Two electrons and a fixed charge of 1.5, lowest ¹Pᵉ state: a lower bound from the local energy, built term by term

Electrons 1 and 2 move around a fixed nucleus of charge 1.5. Their distances from it are a and b, and from each other u, and ∇ acts on the coordinates of both. E is the lowest level with orbital angular momentum 1 and even parity whose spatial wave function is symmetric in 1 and 2. In atomic units
  H = −∇²/2 + V, with V = −3/(2a) − 3/(2b) + 1/u.
A large variational calculation gives E ≈ −0.305596 (computed), and the continuum for this symmetry starts at −0.28125 (the symmetry rules out s orbitals). The task is to prove a lower bound without a basis set.

Use Hylleraas's coordinates s = a + b, t = a − b and u. Let p = ab, and let c = (a² + b² − u²)/(2ab) be the cosine of the angle at the nucleus. So V = 1/u − 3s/(2p), and the configurations are |t| ≤ u ≤ s. The Cartesian coordinates x₁, y₁, x₂, y₂ are measured from the nucleus. The lowest state with angular momentum 0 about the z axis is unique and has no nodes beyond those that its symmetry forces, so it is χ times a function of s, t and u that is even in t, where χ = (x₁y₂ − y₁x₂)st. As ∇²χ = 0, ∇²(χf) = χΔf, where Δf = ∇²f + 2∇χ·∇f/χ. Then
  |∇s|² = 2, |∇t|² = 2, |∇u|² = 2, ∇s·∇t = 0, ∇s·∇u = s(1 − c)/u, ∇t·∇u = t(1 + c)/u, Δs = 4/s + 4s/p, Δt = 4/t − 4t/p, Δu = 12/u.

The local energy of φ = χ exp(−S) is
  W = Hφ/φ = V + ΔS/2 − |∇S|²/2.
For any state ψ of this form, integration by parts gives ⟨ψ|H − W|ψ⟩ = ∫|∇ψ − ψ∇φ/φ|²/2 ≥ 0, so E ≥ inf W (Barta's inequality). Here S must be finite inside the region. It may have cusps, but no kink across a surface, which would add a delta function to W. W is concave in the coefficients of S, so optimizing them is a convex problem with one constraint for each configuration, and only a few constraints are active. Adding a multiple of f to S changes W at the rate Δf/2 − ∇S·∇f. It can raise the best bound by at most its coefficient times the sum of these rates, weighted by the active constraints' Lagrange multipliers. Limits are for ε → 0⁺. Where W diverges, the constraint is that its leading coefficient is not negative, and the rates are those of that coefficient. The rates use the printed coefficients. Multipliers and optimized values are only computed. The multipliers add up to 1, apart from those where W diverges, and negligible ones are left out. “Proved” means that W ≥ the bound, with its denominators cleared, was verified rigorously for all configurations by Bernstein subdivision. Proved bounds are rounded down, and the gaps and their percentages come from the bounds and E as printed.

Start with S = αs + βu, for which
  W = 2α/s + (6β + 1)/u − α² − β² − αβs(1 − c)/u + (4α − 3)s/(2p).
With β = 0 and α = 0.75, E ≥ −0.57 is proved, which leaves a gap of 0.26 to the computed E.
At the optimum, the active constraints are:
  (1) s = 2/ε, t = 1/ε, u = 1/ε (both far away, in line on the same side of the nucleus): W → −α² − β², multiplier 1
  (2) s = 10 + ε, t = 10, u = 10 (electron 2 at the nucleus, in line on the same side of the nucleus): εW → 4α − 3, multiplier 0.37

Each new term comes from a scan of simple ones, with constants sized from the variational wave function. Every candidate in turn is added, with all the coefficients roughly optimized, and one is picked by how much of the gap it closes, with a penalty for a long Δf. The other candidates shown are sampled afterwards, favouring those that gain, but leaving out any that beat it or nearly tie. Pairs of the candidates shown are tried too, though some may be skipped. A pair is kept only if it looks clearly better than those tried that include the term picked and have no tiny coefficient. The search also tries dropping a term that it added earlier, or changing any constant in it. These tries are reported only when they are adopted.

Round 1. About 90 candidates are tried for a term γf, including these:
  f = ln(30 + a) + ln(30 + b), Δf = 4/(a(30 + a)) + 2/(s(30 + a)) + 2/(t(30 + a)) − 1/(30 + a)² + 4/(b(30 + b)) + 2/(s(30 + b)) − 2/(t(30 + b)) − 1/(30 + b)².
  f = t²/(s + u), Δf = 4(3s³u − 5s²t² − 9st²u + t⁴)/(su(s + u)(s² − t²)).
  f = t⁴/(5 + s)³, Δf = 40t²/(5 + s)³ − 16t⁴/(p(5 + s)³) − 12t⁴/(s(5 + s)⁴) − 12st⁴/(p(5 + s)⁴) + 24t⁴/(5 + s)⁵.
  f = st²/(s² + t²), Δf = 4(3s² − t²)(s² + 2st − t²)(s² − 2st − t²)/(s(s² + t²)²(s² − t²)).
  f = t²/u, Δf = −4t²(3 + c)/u³ + 12/u − 8t²/(up).
  f = ln(1000 + u²), Δf = 28/(1000 + u²) − 8u²/(1000 + u²)².
  f = u³/(20 + s)³, Δf = 48u/(20 + s)³ − 18su(1 − c)/(20 + s)⁴ − 12u³/(s(20 + s)⁴) − 12su³/(p(20 + s)⁴) + 24u³/(20 + s)⁵.
With all the coefficients optimized again:
  f | rates at (1), (2) | weighted sum | best γ | bound
  ln(30 + a) + ln(30 + b) | 0, 0.13 | 0.048 | 31 | −0.337
  t²/(s + u) | 0.17, −5 | −1.7 | −0.15 | −0.385
  t⁴/(5 + s)³ | 0.28, −7.1 | −2.3 | no gain (meaning under about 1% of what is left to gain)
  st²/(s² + t²) | 0.18, −2 | −0.56 | −0.23 | −0.464
  t²/u | 0, −8 | −3.0 | −0.078 | −0.377
  ln(1000 + u²) | 0, 0 | 0 | no gain
  u³/(20 + s)³ | 0, −0.015 | −0.0056 | no gain
Keep ln(30 + a) + ln(30 + b), so that S = αs + βu + γ(ln(30 + a) + ln(30 + b)).
With γ = 31, β = −0.01 and α = −0.23, E ≥ −0.338 is proved, which leaves a gap of 0.032.
At the optimum, the active constraints are:
  (1) s = 16.3, t = 11, u = 16.3 (in line on opposite sides of the nucleus): multiplier 0.49
  (2) s = 21.6, t = 17.5, u = 17.5 (in line on the same side of the nucleus): multiplier 0.41
  (3) s = 1/ε + 4, t = 1/ε, u = 1/ε (electron 1 far away, in line on the same side of the nucleus): W → −α² − αγ/32 − β² + βγ/32 − γ²/2048 + α + 63γ/2048 − 3/4, multiplier 0.1
Constraint (3) lies on s = 1/ε + ℓ, t = 1/ε, u = 1/ε for some ℓ, where
  W → (4α − 3)/ℓ + 4γ/(ℓ(30 + 0.5ℓ)) − γ/(2(30 + 0.5ℓ)²) − (α + 0.5γ/(30 + 0.5ℓ))² − (β − 0.5γ/(30 + 0.5ℓ))².

Round 2. About 90 candidates are tried for a term δf, including these:
  f = s²/(50 + s), Δf = 12/(50 + s) + 8s²/(p(50 + s)) − 12s/(50 + s)² − 4s³/(p(50 + s)²) + 4s²/(50 + s)³.
  f = 1/(30 + s + u), Δf = −4/(s(30 + s + u)²) − 12/(u(30 + s + u)²) − 4s/(p(30 + s + u)²) + 8/(30 + s + u)³ + 4s(1 − c)/(u(30 + s + u)³).
  f = t²/u.
  f = ln(500 + t²), Δf = 12/(500 + t²) − 8t²/(p(500 + t²)) − 8t²/(500 + t²)².
With all the coefficients optimized again:
  f | rates at (1), (2), (3) | weighted sum | best δ | bound
  s²/(50 + s) | −0.050, 0.033, 0.49 | 0.038 | 0.12 | −0.334
  1/(30 + s + u) | 0.00028, −0.00014, 0 | 0.000080 | 68 | −0.334
  t²/u | 0.30, −1.5, −1.0 | −0.57 | −0.073 | −0.320
  ln(500 + t²) | −0.0047, −0.017, 0 | −0.0093 | −1.1 | −0.331
Keep t²/u, so that S = αs + βu + γ(ln(30 + a) + ln(30 + b)) + δt²/u.
With δ = −0.074, γ = 14, β = −0.07 and α = 0.18, E ≥ −0.3204 is proved, which leaves a gap of 0.015.
At the optimum, the active constraints are:
  (1) s = 19, t = 14.2, u = 16.9 (93° apart as seen from the nucleus): multiplier 0.93
  (2) s = 9.7, t = 0, u = 3.8 (46° apart as seen from the nucleus): multiplier 0.07

Round 3. About 90 candidates are tried for a term ηf, including these:
  f = ln(200 + t²), Δf = 12/(200 + t²) − 8t²/(p(200 + t²)) − 8t²/(200 + t²)².
  f = ln(100 + s + u), Δf = 4/(s(100 + s + u)) + 12/(u(100 + s + u)) + 4s/(p(100 + s + u)) − 4/(100 + s + u)² − 2s(1 − c)/(u(100 + s + u)²).
  f = ln(5 + u), Δf = 12/(u(5 + u)) − 2/(5 + u)².
  f = a²/(10 + a) + b²/(10 + b).
  f = s²/(50 + s).
  f = st²/(s² + t²).
  f = t²/(50 + u)², Δf = 12/(50 + u)² − 8t²/(p(50 + u)²) − 8t²(4 + c)/(u(50 + u)³) + 12t²/(50 + u)⁴.
The rates are left out, because not all their weighted sums are reliable.
With all the coefficients optimized again:
  f | best η | bound
  ln(200 + t²) | −0.48 | −0.3157
  ln(100 + s + u) | −4.4 | −0.3197
  ln(5 + u) | 0.57 | −0.3190
  a²/(10 + a) + b²/(10 + b) | 0.18 | −0.3171
  s²/(50 + s) | 0.10 | −0.3186
  st²/(s² + t²) | −0.043 | −0.3176
  t²/(50 + u)² | −5.3 | −0.3177
Keep ln(200 + t²), so that S = αs + βu + γ(ln(30 + a) + ln(30 + b)) + δt²/u + η ln(200 + t²).
With η = −0.5, δ = −0.07, γ = 10, β = −0.066 and α = 0.28, E ≥ −0.3161 is proved, which leaves a gap of 0.011.
At the optimum, the active constraints are:
  (1) s = 17.9, t = 12.3, u = 15.3 (89° apart as seen from the nucleus): multiplier 0.92
  (2) s = 9.1, t = 0, u = 4.7 (62° apart as seen from the nucleus): multiplier 0.06
  (3) s = 1/ε + 0.7, t = 1/ε, u = 1/ε + 0.7 (electron 1 far away, in line on opposite sides of the nucleus): multiplier 0.02
Constraint (3) lies on s = 1/ε + ℓ, t = 1/ε, u = 1/ε + ℓ for some ℓ, where
  W → (4α − 8δ − 3)/ℓ + 4γ/(ℓ(30 + 0.5ℓ)) − γ/(2(30 + 0.5ℓ)²) − (α + β − δ + 0.5γ/(30 + 0.5ℓ))² − (2δ − 0.5γ/(30 + 0.5ℓ))².

Round 4. About 90 candidates are tried for a term ζf, including these:
  f = ln(100 + s²), Δf = 12/(100 + s²) + 8s²/(p(100 + s²)) − 8s²/(100 + s²)².
  f = u³/(50 + s)², Δf = 48u/(50 + s)² − 12su(1 − c)/(50 + s)³ − 8u³/(s(50 + s)³) − 8su³/(p(50 + s)³) + 12u³/(50 + s)⁴.
  f = t²/(1000 + s²), Δf = 12/(1000 + s²) − 8t²/(p(1000 + s²)) − 12t²/(1000 + s²)² − 8s²t²/(p(1000 + s²)²) + 16s²t²/(1000 + s²)³.
  f = t²/(100 + s²), Δf = 12/(100 + s²) − 8t²/(p(100 + s²)) − 12t²/(100 + s²)² − 8s²t²/(p(100 + s²)²) + 16s²t²/(100 + s²)³.
  f = u²/(5 + u), Δf = 28/(5 + u) − 20u/(5 + u)² + 4u²/(5 + u)³.
With all the coefficients optimized again:
  f | rates at (1), (2), (3) | weighted sum | best ζ | bound
  ln(100 + s²) | −0.011, 0.0038, 0 | −0.0099 | −0.46 | −0.3140
  u³/(50 + s)² | 0.013, 0.023, −12 | −0.23 | no gain
  t²/(1000 + s²) | 0.0014, 0.0055, 0 | 0.0016 | 0.11 | −0.3156
  t²/(100 + s²) | 0.010, 0.033, 0 | 0.011 | 0.45 | −0.3135
  u²/(5 + u) | −0.0255, 0.657, −0.897 | −0.0020 | no gain
Keep t²/(100 + s²), so that S = αs + βu + γ(ln(30 + a) + ln(30 + b)) + δt²/u + η ln(200 + t²) + ζt²/(100 + s²).
With ζ = 0.5, η = −1, δ = −0.05, γ = 15, β = −0.053 and α = 0.162, E ≥ −0.3138 is proved, which leaves a gap of 0.0082.
At the optimum, the active constraints are:
  (1) s = 15.2, t = 8.4, u = 11.8 (82° apart as seen from the nucleus): multiplier 0.79
  (2) s = 36.4, t = 33.6, u = 35.4 (106° apart as seen from the nucleus): multiplier 0.17
  (3) s = 13.8, t = 11.9, u = 13.8 (in line on opposite sides of the nucleus): multiplier 0.04

Round 5. About 90 candidates are tried for a term κf, including these:
  f = t²/(100 + s + u), Δf = 12/(100 + s + u) − 8t²/(p(100 + s + u)) − 4t²/(s(100 + s + u)²) − 4t²(4 + c)/(u(100 + s + u)²) − 4st²/(p(100 + s + u)²) + 4st²(1 − c)/(u(100 + s + u)³) + 8t²/(100 + s + u)³.
  f = u²/(50 + s)², Δf = 28/(50 + s)² − 8s(1 − c)/(50 + s)³ − 8u²/(s(50 + s)³) − 8su²/(p(50 + s)³) + 12u²/(50 + s)⁴.
  f = s², Δf = 12 + 8s²/p. It makes ε²W → −4κ² at s = 1/ε + 10, t = 0, u = 10, so κ = 0.
  f = ln(500 + t²).
  f = ln(100 + s²).
  f = t²/(s + u).
  f = s²/(50 + s).
With all the coefficients optimized again:
  f | rates at (1), (2), (3) | weighted sum | best κ | bound
  t²/(100 + s + u) | 0.035, −0.32, −0.25 | −0.037 | −0.015 | −0.3130
  u²/(50 + s)² | 0.00094, −0.0048, −0.0062 | −0.00032 | −0.67 | −0.3134
  ln(500 + t²) | 0.0070, −0.034, −0.051 | −0.0023 | −0.25 | −0.3132
  ln(100 + s²) | −0.020, 0.027, 0.12 | −0.0064 | −0.60 | −0.3120
  t²/(s + u) | 0.18, −0.78, −1.2 | −0.038 | −0.11 | −0.3116
  s²/(50 + s) | −0.061, 0.38, 0.53 | 0.038 | 0.013 | −0.3131
Keep t²/(s + u), so that S = αs + βu + γ(ln(30 + a) + ln(30 + b)) + δt²/u + η ln(200 + t²) + ζt²/(100 + s²) + κt²/(s + u).
With κ = −0.1, ζ = 0.7, η = −1.3, δ = −0.014, γ = 11, β = −0.044 and α = 0.255, E ≥ −0.3118 is proved, which leaves a gap of 0.0062.
At the optimum, the active constraints are:
  (1) s = 15.2, t = 8.2, u = 12.2 (90° apart as seen from the nucleus): multiplier 0.69
  (2) s = 48.8, t = 43.6, u = 43.6 (in line on the same side of the nucleus): multiplier 0.16
  (3) s = 11.2, t = 8.8, u = 11.2 (in line on opposite sides of the nucleus): multiplier 0.15

Round 6. About 70 candidates are tried for a term νf, including these:
  f = ln(3 + a) + ln(3 + b), Δf = 4/(a(3 + a)) + 2/(s(3 + a)) + 2/(t(3 + a)) − 1/(3 + a)² + 4/(b(3 + b)) + 2/(s(3 + b)) − 2/(t(3 + b)) − 1/(3 + b)².
  f = t²/(5 + u), Δf = 12/(5 + u) − 8t²/(p(5 + u)) − 4t²(4 + c)/(u(5 + u)²) + 4t²/(5 + u)³.
  f = t²u/(20 + s)², Δf = 4t²(4 + c)/(u(20 + s)²) + 12u/(20 + s)² − 8t²u/(p(20 + s)²) + 4st²(c − 1)/(u(20 + s)³) − 8t²u/(s(20 + s)³) − 8st²u/(p(20 + s)³) + 12t²u/(20 + s)⁴.
  f = u²/(5 + u).
  f = t²/(20 + u)², Δf = 12/(20 + u)² − 8t²/(p(20 + u)²) − 8t²(4 + c)/(u(20 + u)³) + 12t²/(20 + u)⁴.
  f = u³/s², Δf = 12u(3 + c)/s² + 4u³/s⁴ − 8u³/(s²p).
  f = ln(30 + s + u), Δf = 4/(s(30 + s + u)) + 12/(u(30 + s + u)) + 4s/(p(30 + s + u)) − 4/(30 + s + u)² − 2s(1 − c)/(u(30 + s + u)²).
With all the coefficients optimized again:
  f | rates at (1), (2), (3) | weighted sum | best ν | bound
  ln(3 + a) + ln(3 + b) | −0.0421, −0.0168, 0.194 | −0.0026 | −0.11 | −0.3114
  t²/(5 + u) | 0.28, −0.82, −0.66 | −0.037 | −0.014 | −0.3110
  t²u/(20 + s)² | 0.062, 0.27, −0.26 | 0.047 | 0.0097 | −0.3112
  u²/(5 + u) | −0.013, 0.64, −0.48 | 0.021 | 0.11 | −0.3100
  t²/(20 + u)² | 0.0045, −0.013, −0.011 | −0.00063 | −0.85 | −0.3111
  u³/s² | 0.349, 1.95, −3.56 | 0.019 | no gain
  ln(30 + s + u) | −0.0046, 0.0040, 0.0065 | −0.0016 | −1.1 | −0.3104
Keep u²/(5 + u), so that S = αs + βu + γ(ln(30 + a) + ln(30 + b)) + δt²/u + η ln(200 + t²) + ζt²/(100 + s²) + κt²/(s + u) + νu²/(5 + u).
With ν = 0.11, κ = −0.12, ζ = 0.76, η = −1.37, δ = −0.001, γ = 12, β = −0.142 and α = 0.224, E ≥ −0.3102 is proved, which leaves a gap of 0.0046.

In all, S = 0.224s − 0.142u + 12(ln(30 + a) + ln(30 + b)) − 0.001t²/u − 1.37 ln(200 + t²) + 0.76t²/(100 + s²) − 0.12t²/(s + u) + 0.11u²/(5 + u)
gives E ≥ −0.3102. The gap is 1.7% of the first one, and 19% of the binding energy. Optimized, all the terms give −0.3100, and leaving out one that was added earlier would give:
  without ln(30 + a) + ln(30 + b): −0.347
  without t²/u: −0.3100
  without ln(200 + t²): −0.3172
  without t²/(100 + s²): −0.3150
  without t²/(s + u): −0.3132